Six neutrons in the 0i13/2 shell with a quadrupole force: bounds on the ground state

Six neutrons occupy one j = 13/2 orbit, a finite basis of 14 states. In MeV,
H = −n₀ − 0.82 n₂ − 0.44 n₄ + 0.02 n₆ + 0.41 n₈ + 0.48 n₁₀ − 0.05 n₁₂,
where n_J counts the pairs of angular momentum J = 0, 2, …, 12. The pair energies are those of a pure quadrupole–quadrupole attraction, rounded. Bound E, the lowest of the 151 levels with any total spin I.

After allowing for any numerical error, bounds are rounded outwards (lower ones down, upper ones up), and the certificate's collected terms down. Gaps and percentages come from the printed numbers.

⟨H⟩ depends only on the mean n_J ≥ 0, so minimizing it under any conditions that every state obeys bounds E from below. There are 6·5/2 = 15 pairs, so E ≥ 15·(−1) = −15. That minimum has n₀ = 15.

The square of the rank-k multipole operator (k = 1, …, 13) can't be negative. Recoupled into pairs, it is G_k = 6 + 2 Σ R_k(J) n_J ≥ 0, with R_k(J) = −14{13/2 13/2 J; 13/2 13/2 k} (a 6j symbol). With v particles unpaired (the seniority), the quasi-spin Casimir gives n₀ = (6 − v)(10 − v)/28. The levels divide into 1 with v = 0, 6 with v = 2, 48 with v = 4 and 96 with v = 6, so n₀ ≤ 15/7.

Of these 14 inequalities the minimum violates eight. Each step imposes the violated one that raises the bound most. Only the closest runners-up are named, and bounds come from the unrounded minima.
1. G₁₃ ≈ 6 − 2 n₀ − 1.3 n₂ − 0.4673 n₄ − 0.0885 n₆ − 0.008 n₈ − 0.0003 n₁₀ − 3×10⁻⁶ n₁₂ is −24 there. Imposing G₁₃ ≥ 0 gives E ≥ −5.76, at n₄ ≈ 12.84 and n₁₂ ≈ 2.16. In its place, G₁ (which was −24) would give −7.88, G₃ (which was −24) would give −8.08 and G₅ (which was −24) would give −12.20.
2. G₄ = 6 + (7956 n₀ + 3519 n₂ − 2263 n₄ − 3006 n₆ + 1494 n₈ + 2349 n₁₀ − 3861 n₁₂)/3978 is −3.40 there. Imposing G₄ ≥ 0 gives E ≥ −4.61, at n₂ ≈ 0.00750, n₄ ≈ 12.82 and n₁₀ ≈ 2.18. In its place, G₁ (which was −12) would give −4.97, G₁₂ (which was −6.5) would give −5.04 and G₆ (which was −4.7) would give −5.13.
3. G₆ = 6 + (41990 n₀ − 969 n₂ − 15865 n₄ + 13521 n₆ − 3489 n₈ − 2425 n₁₀ − 10153 n₁₂)/20995 is −3.94 there. Imposing G₆ ≥ 0 gives E ≥ −4.36, at n₂ ≈ 3.866, n₄ ≈ 2.084, n₁₀ ≈ 0.3517 and n₁₂ ≈ 8.698. In its place, G₁ (which was −14) would give −4.43.
4. G₃ = 6 − (48620 n₀ + 31603 n₂ + 2105 n₄ − 19994 n₆ − 16654 n₈ + 10725 n₁₀ + 17303 n₁₂)/24310 is −5.55 there. Imposing G₃ ≥ 0 gives E ≥ −4.33, at n₂ ≈ 2.36, n₄ ≈ 6.01, n₆ ≈ 1.34, n₁₀ ≈ 0.943 and n₁₂ ≈ 4.34. In its place, G₅ (which was −0.53) would give −4.36.
5. G₁ = 6 − (390 n₀ + 366 n₂ + 310 n₄ + 222 n₆ + 102 n₈ − 50 n₁₀ − 234 n₁₂)/195 is −4.06 there. Imposing G₁ ≥ 0 gives E ≥ −3.75, at n₀ ≈ 1.216, n₂ ≈ 1.796, n₄ ≈ 1.881, n₆ ≈ 3.992 and n₁₂ ≈ 6.115. In its place, G₁₂ (which was −0.25) would give −4.32.
6. G₅ = 6 − (184756 n₀ + 39083 n₂ − 81415 n₄ − 2886 n₆ + 64614 n₈ − 60159 n₁₀ + 73931 n₁₂)/92378 is −0.30 there. Imposing G₅ ≥ 0 gives E ≥ −3.74, at n₀ ≈ 0.1829, n₂ ≈ 3.659, n₄ ≈ 0.7558, n₆ ≈ 4.297 and n₁₂ ≈ 6.106.
Now all 14 hold, and G₁₃ and G₆ are no longer tight. For a certificate, subtract the conditions with rounded multipliers, collect terms, and give all 15 pairs the lowest coefficient:
H ≥ H − 0.171 G₄ − 0.427 G₃ − 0.275 G₁ − 0.0242 G₅
≥ −5.3832 + 0.1104 n₀ + 0.1102 n₂ + 0.1101 n₄ + 0.1103 n₆ + 0.2140 n₈ + 0.4811 n₁₀ + 0.1092 n₁₂
≥ −5.3832 + 15·0.1092 ≥ −3.75. The unrounded certificate, which isn't printed, proves the stronger −3.74.
Leaving out one group at a time, the linear program falls to −12.18 without the odd-rank G_k and to −4.30 without the even-rank G_k, and can spare seniority.

Trial states in this sector bound E from above. The one of seniority 0, with n_J ≈ 2.14, 0.71, 1.29, 1.86, 2.43, 3.00, 3.57, gives E ≤ −0.99. The best vector in 151 determinants (10 ms), with n_J ≈ 1.58, 0.47, 2.86, 2.13, 1.66, 1.78, 4.52, gives E ≤ −1.87. The best vector's excess of 1.88 MeV over −3.75 comes from the certificate's terms (multiplier times value in the unrounded state), led by 0.3719·1.78 for n₁₀ (35%), 0.171·3.63 for G₄ (33%), 0.427·0.867 for G₃ (20%), 0.1048·1.66 for n₈ (9%) and 0.0242·1.61 for G₅ (2%). The other 1% is rounding and smaller terms.

For O of the form a†a†a† (T1) or a†a†a (T2), the three-body terms of O†O + OO† ≥ 0 cancel, which leaves 34 matrix conditions on the n_J, of size ≤ 7. Step 6 violates 21, above all T2 at rank 7/2. That one implies −50 n₀ + 10 n₂ + 71 n₄ + 21 n₆ + 133 n₁₀ − 83 n₁₂ ≥ 0, where step 6 has −335, and this cut alone gives −3.27. With all 34, a minimum (uncertified) has n_J ≈ 1.38, 0.63, 3.11, 2.03, 1.57, 1.60, 4.68.
conditions | E ≥ | gap | time
sum rules | −15.00 | 435% | <1 ms
linear program | −3.74 | 62% | 2 ms
+ T1 | −2.33 | 15% | 30 ms
+ T2 | −2.05 | 6.0% | 70 ms
Gaps to the upper bound are shares of the 3.02 MeV of binding below 1.15, the mean energy of all states. So −2.05 ≤ E ≤ −1.87 MeV, with the lower bound from the T2 row, whose own certificate isn't printed.

At fixed I, Σ J(J + 1) n_J is fixed too, and each spin gets its own two lower bounds and upper bound. Here are eight of them.
I | levels | linear program | + T1, T2 | E ≤
0 | 4 | −3.74 | −2.05 | −1.87
1 | 1 | −3.73 | −1.96 | 1.66
2 | 7 | −3.70 | −2.02 | −1.75
3 | 5 | −3.66 | −1.97 | −0.59
4 | 11 | −3.61 | −1.94 | −1.59
5 | 7 | −3.54 | −1.88 | −0.55
6 | 13 | −3.46 | −1.81 | −1.38
7 | 9 | −3.36 | −1.72 | −0.56
The ground state lies at or below −1.87. Run on all 24 possible spins, listed or not, the linear program leaves I ≤ 15 for it, the least bound among the rest being −1.83 at I = 16. Adding T1 and T2 leaves I ≤ 5, the least bound among the rest being −1.83 at I = 16, where only the linear program was run.